Lehmann's bounds on three ¹A′ levels of HeH₃³⁺ (right-angled pyramid, R = 1.5 bohr)

Two electrons move in the continuum around fixed nuclei: He, H(2) and H(3) are each a distance R from H(1), in three perpendicular directions, where R = 1.5. In atomic units Ĥ = h₁ + h₂ + 1/r₁₂, with h = −∇²/2 − 1/r_H(1) − 2/r_He − 1/r_H(2) − 1/r_H(3). Energies omit the nuclear repulsion, 2·1/1.5 + 2/1.5 + 1/2.121 + 2·2/2.121 ≈ 5.024. The point group is Cs, with H(1) at (0.10, −0.73, 0), He at (−0.93, 0.36, 0), H(2) at (0.87, 0, 1.06) and H(3) at (0.87, 0, −1.06). In the sector ¹A′ (totally symmetric), the levels are E₀ ≤ E₁ ≤ …, with each multiplet counted once. Enclose the lowest few together.

Energy bounds are rounded outwards (lower ones and ρ down, upper ones up), and certified gaps are rounded up. Heights above E₀ and their percentages come from the printed bounds.

The states of h below −0.99 are counted by the eigenvalues above 1 of its Birman–Schwinger kernel. Expanding that in 1540 Sturmians, with a bound on the rest, shows that eigenvalue number 14 is at most 0.945, so there are only 13: 9×a′ + 4×a″. Gaussian orbitals |i⟩ approximate those, and 6×a′ + 2×a″ more allow for correlation. Bounds on their residuals prove h ≥ Σ eᵢ|i⟩⟨i| − 0.99(1 − P), where P projects on all 21. These are the main ones used below, with their radius about the centre of charge, their mean inverse distance from each kind of centre (which shows where they sit) and their e:

orbital | √⟨r²⟩ | ⟨1/r_H(1)⟩ | ⟨1/r_He⟩ | ⟨1/r_H(2)⟩ | e
1a′ | 1.16 | 0.84 | 1.78 | 0.55 | −3.727
2a′ | 1.40 | 1.02 | 0.94 | 0.77 | −2.759
3a′ | 1.71 | 0.86 | 0.61 | 0.61 | −2.062
4a′ | 2.4 | 0.57 | 0.57 | 0.45 | −1.579
5a′ | 2.3 | 0.51 | 0.60 | 0.50 | −1.444
6a′ | 2.4 | 0.54 | 0.54 | 0.45 | −1.330

Without repulsion a configuration has its bare energy, the sum of its e. A state with an electron outside P is only known to lie above −3.727 − 0.99 = −4.717, a ceiling on every bound from these orbitals. Bazley's projection restores part of the repulsion: by Cauchy–Schwarz, 1/r₁₂ is at least the operator that is (Q r₁₂ Q)⁻¹ on a set Q of configurations and 0 elsewhere, so that replacement lowers every level.

Alone in Q, a configuration is lifted by 1/⟨r₁₂⟩, which is less than its true ⟨1/r₁₂⟩, while the others stay at their bare energies. The lowest few are:

sector | configuration | bare | ⟨r₁₂⟩ | bare + 1/⟨r₁₂⟩ | ⟨1/r₁₂⟩
¹A′ | (1a′)² | −3.727 − 3.727 = −7.454 | 1.213 | −6.63 | 1.12
¹A′ | 1a′ 2a′ | −3.727 − 2.759 = −6.486 | 1.526 | −5.83 | 0.935
¹A′ | 1a′ 3a′ | −3.727 − 2.062 = −5.789 | 1.845 | −5.25 | 0.698
¹A′ | (2a′)² | −2.759 − 2.759 = −5.518 | 1.769 | −4.95 | 0.761
¹A′ | 1a′ 4a′ | −3.727 − 1.579 = −5.306 | 2.344 | −4.88 | 0.601
¹A′ | 1a′ 5a′ | −3.727 − 1.444 = −5.171 | 2.503 | −4.77 | 0.551
¹A′ | 1a′ 6a′ | −3.727 − 1.330 = −5.057 | 2.393 | −4.64 | 0.542

That projection supplies a ρ ≤ Eₙ. Take the lowest n Ritz functions ψ of K correlated Gaussians, with upper bounds λ and residuals r = (Ĥ − λ)ψ. If their matrix of (Ĥ − x)(Ĥ − ρ) has k negative eigenvalues, then at least k levels lie between x and ρ, so Eₙ₋ₖ > x. That is Lehmann's bound. Even with half its kinetic energy, h is certified to stay above −6.2. So with T the electrons' kinetic energy and any s > 0, Ĥ + c ≥ (T + s)/2 for c = 12.4 + s/2. Dividing the product by Ĥ + c gives a weighted bound, in which (ρ + c)μ takes the place of ‖r‖² when x is near λ, for a certified μ ≥ 2⟨r|(T + s)⁻¹|r⟩. For comparison, "one by one" estimates the gap from applying that to single functions from the top down, each taking as its ρ the better of the result for the level above and Bazley's bound on it.

¹A′ has 15·16/2 (a′⊗a′) + 6·7/2 (a″⊗a″) = 141 configurations. With Q made from the lowest orbitals:

orbitals | size of Q | E₀ ≥ | E₁ ≥ | E₂ ≥ | E₃ ≥
1 | 1 | −6.630 | −6.486 | −5.789 | −5.518
2 | 3 | −6.611 | −5.789 | −5.764 | −5.306
3 | 4 | −6.608 | −5.789 | −5.761 | −5.306
4 | 7 | −6.603 | −5.760 | −5.306 | −5.236
6 | 13 | −6.589 | −5.754 | −5.234 | −5.171
9 | 31 | −6.582 | −5.731 | −5.225 | −4.922
13 | 55 | −6.578 | −5.723 | −5.211 | −4.906
17 | 93 | −6.553 | −5.697 | −5.206 | −4.894
21 | 141 | −6.536 | −5.671 | −5.184 | −4.877

Take n = 3, ρ = −4.877, s = 2 and c = 13.4. In brackets is each Ritz value's gap to its weighted lower bound, with both rounded outwards:

K | λ₀ | λ₁ | λ₂ | seconds
6 | −6.344 (4.384) | −5.450 (2.660) | −4.993 (2.513) | 0.5
12 | −6.447 (2.611) | −5.549 (1.354) | −5.065 (1.673) | 0.9
24 | −6.477 (0.204) | −5.589 (1.000) | −5.131 (0.855) | 1.9
48 | −6.485 (0.039) | −5.603 (0.112) | −5.154 (0.351) | 5.2
96 | −6.4877 (0.0081) | −5.606 (0.026) | −5.159 (0.077) | 16
192 | −6.4883 (0.0015) | −5.6074 (0.0047) | −5.160 (0.016) | 55

At K = 192, the certified gaps compare with the estimates from the matrix's diagonal alone:

level | ‖r‖²/(ρ − λ) | unweighted gap | μ(ρ + c)/(ρ − λ) | weighted gap | one by one
E₀ | 0.399/1.6113 ≈ 0.25 | 0.26 | 0.000267·8.523/1.6113 ≈ 0.0014 | 0.0015 | 0.0024
E₁ | 0.412/0.7304 ≈ 0.56 | 0.82 | 0.000395·8.523/0.7304 ≈ 0.0046 | 0.0047 | 0.0075
E₂ | 0.357/0.283 ≈ 1.3 | 1.0 | 0.000493·8.523/0.283 ≈ 0.015 | 0.016 | 0.015

level | leading configurations (uncertified) | best enclosure | height above E₀
E₀ | (1a′)² 89%, 1a′ 2a′ 7% | [−6.4898, −6.4883] | —
E₁ | 1a′ 2a′ 84%, (1a′)² 6% | [−5.6121, −5.6074] | [0.8762, 0.8824] (±0.35%)
E₂ | 1a′ 3a′ 92% | [−5.176, −5.160] | [1.3123, 1.3298] (±0.66%)